Exactly solvable pieces for the spin-1 Heisenberg model on a modulated square lattice, J = (1/3, 1, 1, 2/3)

Spins 1 sit on an infinite square lattice with a periodic pattern of couplings. Its 2D cell has eight sites (A1, A2, B1 to B4, C1, C2), and B4(1,0) is B4 shifted by (1,0) cells. Each cell's 16 bonds form four symmetry classes:
class 1, J₁ = 1/3: A1–B2, A1–B3, A2–B1, A2–B4 (making three-site paths)
class 2, J₂ = 1: A1–B1, A1–B4(1,0), A2–B2(−1,0), A2–B3 (making three-site paths)
class 3, J₃ = 1: B1–C2(0,1), B2–C1(1,−1), B3–C1(0,−1), B4–C2(−1,1) (making three-site paths)
class 4, J₄ = 2/3: B1–C1, B2–C2, B3–C2, B4–C1 (making three-site paths)
H = Σ J Sᵢ·Sⱼ counts each bond once, with ħ = 1. Bound the ground-state energy per site, e.

Decimal bounds are rounded outwards (lower ones down, upper ones up). Gaps and percentages come from the printed numbers.

Let cₖ be the mean of ⟨S·S⟩ over class k. The classes have 1/2, 1/2, 1/2 and 1/2 bonds per site, so e = (1/6)c₁ + (1/2)c₂ + (1/2)c₃ + (1/3)c₄. An operator inequality on a small piece, averaged over its symmetry copies, constrains c₁, c₂, c₃ and c₄ in any state. Minimizing e under such constraints gives a lower bound. A piece's sites are numbered as listed, and a sum of spins shares its letter with its quantum number.

Single bonds allow −2 ≤ c₁, c₂, c₃, c₄ ≤ 1, so e ≥ −3, with the optimum c = (−2, −2, −2, −2).

Stars.
(a) On the three-arm star {B1, A1, A2, C2(0,1)}, K = S₂+S₃+S₄ and T = S₁+K give S₁·K = (1/2)T(T+1) − (1/2)K(K+1) − 1, with minimum −4 at (K, T) = (3, 2) (next −3 at (2, 1), then −2 at (1, 0)). Its bonds 1–3 (class 1), 1–2 (class 2) and 1–4 (class 3) give c₁ + c₂ + c₃ ≥ −4, which the last optimum's −6 violates.
(b) The three-arm star {B1, A1, C1, C2(0,1)} has the levels of (a). Its bonds 1–2 (class 2), 1–4 (class 3) and 1–3 (class 4) give c₂ + c₃ + c₄ ≥ −4, which the last optimum's −6 violates.
By (a) and (b), e = (1/6)(c₁ + c₂ + c₃) + (1/3)(c₂ + c₃ + c₄) ≥ −2/3 − 4/3 = −2, now at c = (−1, −3/2, −3/2, −1).

Complete multipartite pieces.
(c) On the square {A1, C2, B2, B3} (opposite corners first), K = S₁+S₂, L = S₃+S₄ and T = K+L give K·L = (1/2)T(T+1) − (1/2)L(L+1) − (1/2)K(K+1), with minimum −6 at (K, L, T) = (2, 2, 0) (next −5 at (2, 2, 1)). Its bonds 1–3, 1–4 (class 1) and 2–3, 2–4 (class 4) give 2c₁ + 2c₄ ≥ −6, which the last optimum's −4 satisfies.
They gain nothing, as c = (−1, −3/2, −3/2, −1) still satisfies all 4 inequalities kept for these pieces. The others aren't listed here.

Trial states give upper bounds.
Put B1, B2, B3 and B4 down and A1, A2, C1 and C2 up in every cell. Then 4 of 4, 4 of 4, 4 of 4 and 4 of 4 bonds are antiparallel, so c = (−1, −1, −1, −1) and e ≤ −3/2 = −1.5.
On each antiparallel bond of class 2, 3 or 4, with i up and j down, now apply exp(−2iθ SˣᵢSʸⱼ), and write s = sin θ, u = cos θ. These gates commute, and a partner of spin S shortens a site's mean spin by u^(2S). Summing 2S over a site's partners gives m = 4 (A1, A2), 6 (B1, B2, B3, B4) and 8 (C1, C2). With g = uᵐ⁻¹, a gated bond's ⟨S·S⟩ is multiplied by gᵢgⱼ + s(gᵢ + gⱼ), and any other's by u^(2S) for each partner that its ends don't share:
  c₁ = −u¹⁰
  c₂ = −u⁸ − su³ − su⁵
  c₃ = −u¹² − su⁵ − su⁷
  c₄ = −u¹² − su⁵ − su⁷
At s = 0.15, c ≈ (−0.8924, −1.1997, −1.1526, −1.1526) and e ≤ −1.7090.
Or isolate the squares {A1, C2(0,1), B1, B4(1,0)} and {A2, C1(0,−1), B3, B2(−1,0)}, repeated in every cell. Rotation-averaged ground states make all other bonds vanish. On {A1, C2(0,1), B1, B4(1,0)}, the levels are those of (c). So e ≤ (−2 × 6)/8 = −3/2 = −1.5.

Each row keeps the pieces above it, except in the last column. Gaps run from the exact fractions above to the −1.7090 of the gated state, relative to its magnitude.
pieces added | inequalities kept for these pieces (the strongest for each left side) | e ≥ | gap | e ≥ from these and single bonds
single bonds | 8 | −3.0000 | 76% | −3.0000
stars | 19 | −2.0000 | 17% | −2.0000
complete multipartite pieces | 4 | −2.0000 | 17% | −2.3334
The last column also rests on:
  2c₂ + 2c₃ ≥ −6, from equal weights on the square {A1, C2(0,1), B1, B4(1,0)} (opposite corners first)
  for complete multipartite pieces, e = (1/6)c₄ + (1/12)(2c₁ + 2c₄) + (1/4)(2c₂ + 2c₃) ≥ −1/3 − 1/2 − 3/2 = −7/3
Of the inequalities kept in all rows together, 19 aren't printed above, as no bound in the table needs them.

So −2.0000 ≤ e ≤ −1.7090. The gated state leaves slack 0.7553 in (a) and 0.4951 in (b). Multiplied by 1/6 and 1/3, that is 43% and 57% of the gap of 0.2910. With e ≤ −1.7090, single bonds and the lettered inequalities force c₁ ≥ −1.937; c₂ ≤ 0.249; c₃ ≤ 0.249; c₄ ≤ 0.873.

Varying J₄ alone also uses:
  c₂ + c₃ ≥ −3, from equal weights on the two-arm star {B1, A1, C2(0,1)}
  2c₄ ≥ −3, from equal weights on the two-arm star {C1, B1, B4}
  c₁ + 2c₂ ≥ −4, from equal weights on the three-arm star {A1, B1, B2, B4(1,0)}
  2c₃ + 2c₄ ≥ −5, from equal weights on the four-arm star {C1, B1, B4, B3(0,1), B2(−1,1)}
The bound is then a broken line:
J₄ | optimal c | e ≥
0 to 1 | (−1, −3/2, −3/2, −1) | −5/3 − (1/2)J₄
1 to 2 | (−1, −3/2, −1, −3/2) | −17/12 − (3/4)J₄